Temple and Schur bounds for Fe₃Ni as a three-armed star

Site 1 is Ni²⁺ (s = 1); sites 2, 3, 4 are Fe³⁺ (s = 5/2). H = Σ J Sᵢ·Sⱼ over 3 bonds (model values, cm⁻¹):
J = 44 on 1–3
J = 40 on 1–2, 1–4
Bound E(S), the lowest energy of total spin S, and find the ground state's spin.

Bounds are rounded outwards (lower ones down, upper ones up), and the squared elements w and the terms of Schur's sum are rounded up. Errors and differences come from the printed numbers.

With S(…) summing spins, H is H₀ = 40 S₁·S(2,3,4) plus V = 4 S₁·S₃. If S(2,4) and S(2,3,4) have spins a and b, H₀ has Kambe's levels ε = −20 b(b+1) + 20 S(S+1) − 40. Also 4 S₁·S₃ ≥ −4×1×(5/2 + 1) = −14.

By Weyl, a sector's nth level is at least its nth ε − 14; ρ is this bound for n = 2. Its first Kambe state has ⟨H⟩ = η ≥ E, where each bond of V adds J × projection factors × the dot product of the groups it joins. V's squared elements w to other states follow from 6j symbols, and only nonzero ones are listed. Temple gives E ≥ η − Σw/(ρ − η) if η < ρ. The Schur complement gives E ≥ L if L < ρ and Σ w/(ε − 14 − L) ≤ η − L.

S = 13/2, 6 multiplets: (a, b) = (5, 15/2) at ε = −340, (4, 13/2) at −40, (5, 13/2) at −40, (3, 11/2) at 220, …
  η = −340 + 4×(1/3)×(−17/2) = −1054/3, between −351.33334 and −351.33333, and ρ = −54.
  To (5, 13/2) at −40: w = 4²×104/63 < 26.42
  Temple: E ≥ −351.33334 − 26.42/297.33333 ≥ −351.4222.
  Schur: L = −351.4222 works, as 26.42/297.4222 ≤ 0.08883 ≤ 0.08886.

S = 11/2, 9 multiplets: (a, b) = (4, 13/2) at ε = −300, (5, 13/2) at −300, (3, 11/2) at −40, (4, 11/2) at −40, …
  η = −300 + 4×(5/13)×(−15/2) = −4050/13, between −311.53847 and −311.53846. The lowest ε is degenerate, so Weyl's E ≥ −314 stands.

Diagonalization certifies −351.418482 ≤ E(13/2) ≤ −351.418481. Errors from that upper end, relative to η − E ≈ −351.33333 + 351.418481 = 0.085151, with Schur and Ritz keeping the lowest Kambe states exactly:
  Weyl: ≥ −354 (3032%)
  Temple: ≥ −351.4222 (4.4%)
  1 state: ≥ −351.4222 (4.4%), ≤ −351.33333 (100%)
  3 states: ≥ −351.418483 (<0.01%), ≤ −351.418455 (0.031%)

For other spins Weyl gives E(9/2) ≥ −274 from (3, 11/2), E(7/2) ≥ −234 from (2, 9/2), E(5/2) ≥ −194 from (1, 7/2), and no less for the rest. So S = 13/2 is lowest, by between −314 + 351.418481 = 37.418481 and −311.53846 + 351.418482 = 39.880022 cm⁻¹.